The head of the 3 ← 0 band of ⁷⁵As⁸¹Br

For the ³Σ⁻ state of ⁷⁵As⁸¹Br, with electron spin ignored, let ρ = r/(2.321 Å) > 0 be the scaled bond length and z = 1 − 1/ρ. At rotational quantum number J, in cm⁻¹,

H_J = 0.08044(−d²/dρ² + J(J + 1)/ρ²) + V, V = 293500z² − 378000z³ − 405000z⁴ − 1189000z⁵ + 29000000z⁶.

The constant B = 0.08044 belongs to the reduced mass 38.902 u. V was fitted to CCSD(T)/def2-TZVPP energies from 2.12 to 2.62 Å (rms error 1 cm⁻¹ about its unrounded minimum) and made to keep a single well outside that range; the rounded numbers define H_J.

Its eigenvalues are E(v, J), v = 0, 1, …. The R branch has lines R(J) = E(3, J + 1) − E(0, J). Find a J at which they stop rising and turn back, and prove it. All claims are about this model, not about experiment.

Bounds, including derived ones, are rounded outwards (lower ones down, upper ones up). Widths come from the rounded bounds, not all of which are printed.

An uncertified grid solution has rotational constants B₀ = 0.0802948 and B₃ = 0.0794132. With m = J + 1 the lines are then near 910.61 + 0.159708m − 0.0008816m², highest at J ≈ 89.6. The centrifugal term −4Dm³, with D = 0.08044²/293500 = 2.20×10⁻⁸, moves this to 88.4, and the grid's own lines peak at J = 88. A proof needs opposite signs for

R(88) − R(87) = E(3, 89) − E(3, 88) − E(0, 88) + E(0, 87),
R(89) − R(88) = E(3, 90) − E(3, 89) − E(0, 89) + E(0, 88).

Upper bounds alone decide neither. Sharp lower bounds up to v = 3 need a rough one on v = 4. Sturm's theorem gives V ≥ 239600(z − 0.0014)² − 3 on z < 1. This Kratzer potential has the exact levels 239600·0.9986²·(1 − g/n²) − 3, with g = 239600/0.08044 = 2978617.60 and n = v + ½ + √(g + (J + ½)²). Hence E(4, 87) ≥ 1845.9 (n = 1732.583868), E(4, 88) ≥ 1859.8 (n = 1732.634790), E(4, 89) ≥ 1873.9 (n = 1732.686290) and E(4, 90) ≥ 1888.1 (n = 1732.738367).

At J = 89, the 4 functions ρ^(1888 + k) exp(−1876ρ), k = 0, 1, 2, 3, have Ritz values θ = 795.1367, 1098.2634, 1399.5331, 1699.0264, rounded up. The residuals (H − θᵢ)φᵢ of the Ritz vectors have the Gram matrix

G ≈ [1.13127, −8.57223, 0.743613, 0.156795; −8.57223, 65.8577, −16.0982, 9.80245; 0.743613, −16.0982, 164.669, −37.0183; 0.156795, 9.80245, −37.0183, 325.945].

The distances to 1873.9 are d = 1078.76, 775.637, 474.367, 174.874. Lehmann's lower bounds are the eigenvalues of the matrix form of Temple's formula,

θᵢδᵢⱼ − Gᵢⱼ/√(dᵢdⱼ) ≈ [795.1356, 0.0094, −0.0010, −0.0004; 0.0094, 1098.1785, 0.0265, −0.0266; −0.0010, 0.0265, 1399.1859, 0.1285; −0.0004, −0.0266, 0.1285, 1697.1624],

namely E(0, 89) ≥ 795.1355, E(1, 89) ≥ 1098.1784, E(2, 89) ≥ 1399.1858 and E(3, 89) ≥ 1697.1624.

The table's first two rows take their upper bounds from ρ^1888 to ρ^1891, times exp(−1876ρ), and each later row adds one power at either end. Widths of enclosures are relative to 2B = 0.16088, the spacing of lines near the band's origin. Bounds that are not printed are kept to 7 decimals. Lehmann's times leave out optimizing the Kratzer potential and the exponents.

lower bounds | width of E(0, 89) | width of E(3, 89) | R(88) − R(87) | R(89) − R(88) | time
Kratzer | 12100% | 61500% | [−119, 119] | [−119, 119] | 200 ms
Lehmann, 4 functions | 0.75% | 1160% | [−1.9, 1.9] | [−1.9, 1.9] | 30 ms
Lehmann, 6 functions | 0.0025% | 1130% | [−1.9, 1.9] | [−1.9, 1.9] | 30 ms
Lehmann, 8 functions | 6.2×10⁻⁵% | 1.3% | [−0.0012, 0.0031] | [−0.0030, 0.0013] | 30 ms
Lehmann, 10 functions | 6.2×10⁻⁵% | 0.028% | [0.000900, 0.000988] | [−0.000936, −0.000841] | 40 ms
Lehmann, 12 functions | 6.2×10⁻⁵% | 0.00056% | [0.0009440, 0.0009460] | [−0.0008883, −0.0008862] | 50 ms

Both signs are first decided with 10 functions. The last row gives

J | E(0, J) | E(3, J + 1) | R(J)
87 | [766.8339844, 766.8339845] | [1684.5927881, 1684.5927890] | [917.7588036, 917.7588046]
88 | [780.9055887, 780.9055888] | [1698.6653374, 1698.6653383] | [917.7597486, 917.7597496]
89 | [795.1357023, 795.1357024] | [1712.8945637, 1712.8945647] | [917.7588613, 917.7588624]

So the R branch of ⁷⁵As⁸¹Br turns back at J = 88, about 7.15 cm⁻¹ above the band's origin. The rigid estimate 89.6 is 2 lines too late, and the corrected one, 88.4, names the right line.

Gaps and ratios use the printed bounds unless stated. Intermediate decimals and uncertified values are each rounded from full precision, but the formula for the lines and both estimates of J use the printed constants.